Two strictly correlated electrons in a super-Gaussian dot with a power-law core

In the continuous plane, two electrons have a density ρ that is the sum of a part ∝ (1 + r²/4)⁻⁵, holding 1.5, and a part ∝ exp(−r³/27), holding 0.5. Pairs at distance d repel with w = exp(−d/2)/d. V is the least mean repulsion of any plan, a joint distribution of the two positions with density ρ.

Bounds on the repulsion are rounded outwards (lower ones down, upper ones up). Gaps come from the printed numbers.

The distance is at most r₁ + r₂, with equality on opposite sides of the centre. Its mean is therefore at most ∫rρ ≈ 1.5·0.9817 + 0.5·2.215 ≈ 2.580, and as w is falling and convex, V ≥ w(∫rρ) ≥ 0.106. Convexity also makes it best to match small radii with large ones, since swapping partners brings two distances closer together whenever one pair has both larger radii. With N(r) the mean number within r, the optimal plan has N(r₁) = t and N(r₂) = 2 − t, for t uniform in (0, 1). The two radii meet at r = 1.05.

To bound its energy, cut t into K equal slices. Since w is convex, a pair's mean repulsion in a slice is at least w at its mean distance (Jensen), and at most the chord of w there, drawn across all distances that the positions' ranges allow (w at the least, if they are unbounded). For K = 5, with the chords from unrounded radii:
t | inner radius | outer radius | mean distance | repulsion ≥ | ≤
0 to 0.2 | 0 to 0.373 | 2.61 to ∞ | 0.2444 + 3.315 | 0.0473 | 0.1040
0.2 to 0.4 | 0.373 to 0.552 | 1.93 to 2.61 | 0.4652 + 2.238 | 0.0957 | 0.1036
0.4 to 0.6 | 0.552 to 0.712 | 1.53 to 1.93 | 0.6322 + 1.717 | 0.1315 | 0.1369
0.6 to 0.8 | 0.712 to 0.873 | 1.26 to 1.53 | 0.7918 + 1.388 | 0.1542 | 0.1584
0.8 to 1 | 0.873 to 1.05 | 1.05 to 1.26 | 0.9596 + 1.151 | 0.1649 | 0.1686

Averaging over the slices, with the last upper bound standing for V in gap/V:
K | V ≥ | V ≤ | gap/V | time
1 | 0.106 | 0.564 | 383% | <0.01 s
2 | 0.115 | 0.215 | 84% | <0.01 s
5 | 0.11872 | 0.13430 | 13% | <0.01 s
20 | 0.11963 | 0.12086 | 1.0% | 0.03 s
100 | 0.119717 | 0.119807 | 0.075% | 0.1 s
500 | 0.1197251 | 0.1197346 | 0.0079% | 0.7 s

The dual certificate is the Kantorovich potential u, with u′(r) = w′(r + f), where f is the partner's radius, and u(∞) = 0. Then u(r₁) + u(r₂) − w(d) is greatest on the plan, where it equals 0.364, so V = ∫ρu − 0.364. Uncertified values:
r | N(r) | f | w(r + f) | u(r) | u(f)
0.08 | 0.010 | 4.45 | 0.023 | 0.363 | 0.024
0.18 | 0.050 | 3.64 | 0.039 | 0.361 | 0.042
0.32 | 0.151 | 2.86 | 0.064 | 0.355 | 0.073
0.47 | 0.304 | 2.21 | 0.098 | 0.345 | 0.117
0.59 | 0.447 | 1.82 | 0.124 | 0.333 | 0.155
0.71 | 0.598 | 1.535 | 0.145 | 0.318 | 0.191
0.83 | 0.748 | 1.322 | 0.158 | 0.300 | 0.222
0.96 | 0.901 | 1.15 | 0.165 | 0.280 | 0.250
1.1 | 1.052 | 1.002 | 0.166 | 0.257 | 0.273
1.4 | 1.312 | 0.782 | 0.154 | 0.210 | 0.308
1.9 | 1.587 | 0.5625 | 0.119 | 0.146 | 0.336
2.9 | 1.857 | 0.311 | 0.063 | 0.071 | 0.356